Density-matrix conditions for a C₁₀H₁₀ non-Kekulé diradical with one hexagon in the Pariser–Parr–Pople model

The molecule is C₁₀H₁₀, with the SMILES [CH2]C1=CC(=C)C=C([CH2])C1=C. Its 10 carbons, numbered in that order, have one π orbital each, and the 10 bonds are 1–2–3–4–5, 6–7–8, 9–10, 2–9, 4–6 and 7–9. The Hamiltonian is H = −t Σ hᵢⱼ + U Σ nᵢ↑nᵢ↓ + Σ Vᵢⱼ(nᵢ − 1)(nⱼ − 1), where hᵢⱼ = Σσ (c†ᵢσ cⱼσ + h.c.) hops along a bond. Here t = 2.4 eV and U = 11.13 eV. The geometry is idealized as flat, with bonds of 1.4 Å, regular rings and radial bonds from the rings. The last sum has each pair of atoms once. At r Å apart, Vᵢⱼ is the Mataga–Nishimoto form U/(1 + Ur/14.4) rounded to 0.01 eV, which at the shortest distances gives 5.35 eV at 1.40 Å, 3.87 eV at 2.425 Å and 3.52 eV at 2.80 Å.

We bound E₀, the lowest energy of this finite lattice model with 10 π electrons and any spin, by minimizing ⟨H⟩ under conditions that every two-electron density matrix obeys. The dual solutions are verified in interval arithmetic.

Bounds are rounded outwards (lower ones down, upper ones up). Gaps, gains and their percentages come from the printed numbers.

The Hückel levels are ±5.537, ±3.685, ±3.394, ±1.355 and 0 (twice) eV, so 10 free electrons leave an open shell, with two in the two orbitals at 0 eV. The best determinant found, with Sᶻ = 1, gives E₀ ≤ −15.550 eV and a Lanczos vector of spin 1 over 63,504 determinants gives E₀ ≤ −17.016 eV, a correlation energy of 1.466 eV.

Averaged over spin rotations and the symmetry (1↔8, 2↔7, 3↔6), the one- and two-electron density matrices have 1391 distinct entries, which fix ⟨H⟩ and are tied by ⟨Σnᵢ⟩ = 10 and ⟨c†c(Σnᵢ − 10)⟩ = 0. Condition D asks for ⟨A†A⟩ ≥ 0 for every combination A of products cc, which gives blocks of 55 singlet and 45 triplet pairs. Alone, it lets all 45 electron pairs take the ground state of two electrons with the one-body terms divided by 9, after the products of charges are expanded. That energy is at least −5.4713 eV for a singlet and −5.4439 eV for a triplet, so E₀ ≥ 167.91 + 45×(−5.4713) = −78.2985 eV. This puts 5.63 electrons in one orbital.

Q does the same for c†c†, and G for c†c less a constant, with 100 charge and 100 spin operators. T1 and T2 ask for ⟨A†A + AA†⟩ ≥ 0 with A made of ccc or of c†cc, in which three-electron terms cancel. Here their terms lie on at most two atoms or on one of the 14 connected triples. Symmetry splits the blocks further.

conditions | largest block | seconds | E₀ ≥ | gap/correlation energy
DQ | 34 | 2.2 | −39.571 | 1539%
DG | 58 | 6.6 | −17.862 | 58%
DQG | 58 | 7.9 | −17.743 | 50%
DQG + T1 | 65 | 9.9 | −17.589 | 39%
DQG + T2 terms within a bond | 58 | 7.3 | −17.743 | 50%
DQG + T2 terms on any two atoms | 160 | 12 | −17.554 | 37%
DQG + T1 + T2 | 202 | 21 | −17.417 | 27%

The optima found violate the missing conditions by these lowest eigenvalues, for A with a unit vector of coefficients over distinct products of spin orbitals.

optimum | Q (singlet, triplet) | G (charge, spin) | T1 (spin ½, 3/2) | T2 (spin ½, 3/2)
D | −3.6, −3.6 | −18, −23 | −3.4, −1.5 | −13, −12
DQ | imposed | −4.0, −2.5 | −0.50, −0.50 | −4.0, −1.3
DG | −0.041, −0.012 | imposed | −0.032, −0.016 | −0.046, −0.021
DQG | imposed | imposed | −0.0094, −0.015 | −0.020, −0.018
DQG + T1 | imposed | imposed | imposed | −0.015, −0.013

A most violated T2 operator at the DQG optimum has 9.9%, 89.7% and 0.4% of its weight on one, two and three atoms. Of the 0.326 eV that T1 and T2 gain together, T1 alone brings 47% and T2 within bonds 0%. Taking one block out of DQG lowers its unrounded bound (in eV) by 15.810 for G's charge block, 0.611 for G's spin block, 0.109 for D's singlets, 0.109 for Q's singlets, 0.002 for D's triplets and 0.002 for Q's triplets. Some of the uncertified optimal moments compare with the symmetry-averaged trial state's as follows.

moment | DQ | DQG | all five | trial state
⟨n₁↑n₁↓⟩ | 0.000 | 0.086 | 0.091 | 0.097
⟨n₂↑n₂↓⟩ | 0.000 | 0.155 | 0.167 | 0.169
⟨n₃↑n₃↓⟩ | 0.000 | 0.113 | 0.124 | 0.129
⟨n₄↑n₄↓⟩ | 0.000 | 0.159 | 0.170 | 0.173
⟨n₅↑n₅↓⟩ | 0.000 | 0.078 | 0.082 | 0.085
⟨h₁₂⟩ | 0.000 | 1.208 | 1.214 | 1.254
⟨h₂₃⟩ | 0.000 | 1.018 | 1.024 | 1.000
⟨h₂₉⟩ | 0.000 | 0.746 | 0.753 | 0.702
⟨h₃₄⟩ | 0.000 | 0.958 | 0.970 | 0.953
⟨h₄₅⟩ | 0.000 | 1.122 | 1.119 | 1.130
⟨S₁·S₂⟩ | 0.000 | −0.347 | −0.326 | −0.332
⟨S₂·S₃⟩ | 0.000 | −0.236 | −0.226 | −0.210
⟨S₂·S₉⟩ | 0.000 | −0.119 | −0.113 | −0.096
⟨S₃·S₄⟩ | 0.000 | −0.214 | −0.201 | −0.192
natural occupation 4 | 1.000 | 1.714 | 1.697 | 1.717
natural occupation 5 | 1.000 | 1.000 | 0.999 | 1.000
natural occupation 6 | 1.000 | 1.000 | 0.998 | 1.000
natural occupation 7 | 1.000 | 0.286 | 0.307 | 0.283

As the electron number N varies, the first three rungs give these lower bounds.

N | best determinant | trial spin | E₀ ≤ | DQ | DG | DQG | last gap/correlation energy
8 | −15.888 | 0 | −17.854 | −28.978 | −18.645 | −18.535 | 35%
9 | −17.378 | 1/2 | −19.273 | −36.049 | −20.523 | −20.371 | 58%
10 | −15.550 | 1 | −17.016 | −39.571 | −17.862 | −17.743 | 50%
11 | −6.248 | 1/2 | −8.143 | −24.919 | −10.041 | −9.241 | 58%
12 | 6.372 | 0 | 4.406 | −6.718 | 2.426 | 3.725 | 35%